Three spin-½ fermions on a ring with a barrier

Three spin-½ fermions (ħ = m = 1) move in the continuum on a ring of circumference 10, with −5 ≤ x ≤ 5, in the potential v(x) = 0.5χ[−0.25, 0.25], where χ is 1 on its interval and 0 elsewhere. They have the softened dipolar repulsion w(r) = 1/(r² + 0.5625)^(3/2) along the chord r = (10/π)|sin(πΔx/10)|. E is the lowest doublet without flux. What does a flux Φ of half a quantum do?

Bounds, including those on w and one-particle levels, are rounded outwards (lower ones down, upper ones up). Gaps come from the printed numbers.

The lowest one-particle levels are:
Φ | orbital | free wavenumber | energy to first order in v | certified at least
0 | 1 | 0 | 0 + 0.025 | 0.017
0 | 2, 3 | ±(1/5)π | 0.197 + 0.025 ± 0.025 | 0.197, 0.244
0 | 4, 5 | ±(2/5)π | 0.790 + 0.025 ± 0.023 | 0.791, 0.838
½ | 1, 2 | ±(1/10)π | 0.049 + 0.025 ± 0.025 | 0.049, 0.089
½ | 3, 4 | ±(3/10)π | 0.444 + 0.025 ± 0.024 | 0.445, 0.492
Dropping w gives E ≥ 2 × 0.017 + 0.197 = 0.231, and w ≥ w(10/π) ≥ 0.028 for each of three pairs raises that to 0.315.

A preliminary trial state gives E ≤ 0.74. Bazley's inequality w ≥ P[P(w + c)⁻¹P]⁻¹P − c holds for any projection P and shift c > 0. If P keeps the orbital products with energy under the cutoff 0.74 + 3c, all others stay at or above 0.74, and a finite matrix gives the bound. Projected singly, the pairs in the orbitals (1,1,2), even or odd under exchange, would trade means for harmonic means:
pair | number | ⟨w⟩ | 1/⟨1/(w + 0.05)⟩ − 0.05
(1,1) even | 1 | 0.390 | 0.093
(1,2) odd | 1.5 | 0.375 − 0.307 ≈ 0.068 | 0.046
(1,2) even | 0.5 | 0.375 + 0.307 ≈ 0.682 | 0.203
First order is about 0.231 + 0.390 + 1.5 × 0.068 + 0.5 × 0.682 ≈ 1.064. The cutoff 0.89 keeps ten doublets and gives 0.569. The best trial state's main configurations in the first eight orbitals have these uncertified weights.
orbitals | energy | in that matrix's lowest state | in the best trial state
(1,1,2) | 2 × 0.017 + 0.197 = 0.231 | 0.9297 | 0.7255
(2,3,3) | 0.197 + 2 × 0.244 = 0.685 | 0.0544 | 0.1305
(1,2,5) | 0.017 + 0.197 + 0.838 = 1.052 | left out | 0.0470
(1,3,4) | 0.017 + 0.244 + 0.791 = 1.052 | left out | 0.0463
(1,2,3) | 0.017 + 0.197 + 0.244 = 0.458 | 0.0148 | 0.0269
(2,4,4) | 0.197 + 2 × 0.791 = 1.779 | left out | 0.0053
(2,5,5) | 0.197 + 2 × 0.838 = 1.873 | left out | 0.0041
all others | – | 0.0011 | 0.0144

Rayleigh–Ritz gives upper bounds, and gaps are relative to w's effect, 0.503.
c | cutoff | states | lower | upper | gap | time
0.05 | 0.89 | 10 | 0.56 | 0.92 | 72% | 40 ms
0.3 | 1.64 | 27 | 0.689 | 0.770 | 16% | 40 ms
0.7 | 2.84 | 74 | 0.722 | 0.738 | 3.2% | 50 ms
1.5 | 5.24 | 192 | 0.7312 | 0.7346 | 0.68% | 70 ms
3 | 9.74 | 461 | 0.73314 | 0.73392 | 0.16% | 0.18 s
7 | 21.74 | 1596 | 0.733653 | 0.733699 | 0.0091% | 2.0 s
At the fixed cutoff 9.74, c = 0.15 gives 0.73028, c = 1.5 gives 0.73265, c = 3 gives 0.73314 and c = 3.3 gives only the omitted states' 9.74 − 3 × 3.3 = −0.16. Altogether 0.733653 ≤ E ≤ 0.733699.

The same method encloses the other states.
state | bound without w | main orbitals and weight | lower | upper | minus E
lowest quartet at Φ = 0 | 0.458 | (1,2,3), 99% | 0.725279 | 0.725296 | [−0.008420, −0.008357]
lowest doublet at Φ = ½ | 0.187 | (1,1,2), 72% | 0.688395 | 0.688441 | [−0.045304, −0.045212]
lowest quartet at Φ = ½ | 0.583 | (1,2,3), 99% | 0.845929 | 0.845943 | [0.112230, 0.112290]
The flux lowers the ground state by between 0.036838 and 0.036901. The ground state is a quartet at Φ = 0 and a doublet at Φ = ½.

Other repulsions give:
w | ground state at Φ = 0 | at Φ = ½ | shift
0.1/(r² + 0.5625)^(3/2) | doublet [0.31160, 0.31171] | doublet [0.26760, 0.26770] | [−0.04411, −0.04390]
0.25/(r² + 0.5625)^(3/2) | doublet [0.41168, 0.41206] | doublet [0.36804, 0.36842] | [−0.04402, −0.04326]
0.5/(r² + 0.5625)^(3/2) | doublet [0.54355, 0.54425] | doublet [0.49957, 0.50027] | [−0.04468, −0.04328]
1.5/(r² + 0.5625)^(3/2) | quartet [0.84521, 0.84544] | doublet [0.83261, 0.83332] | [−0.01283, −0.01189]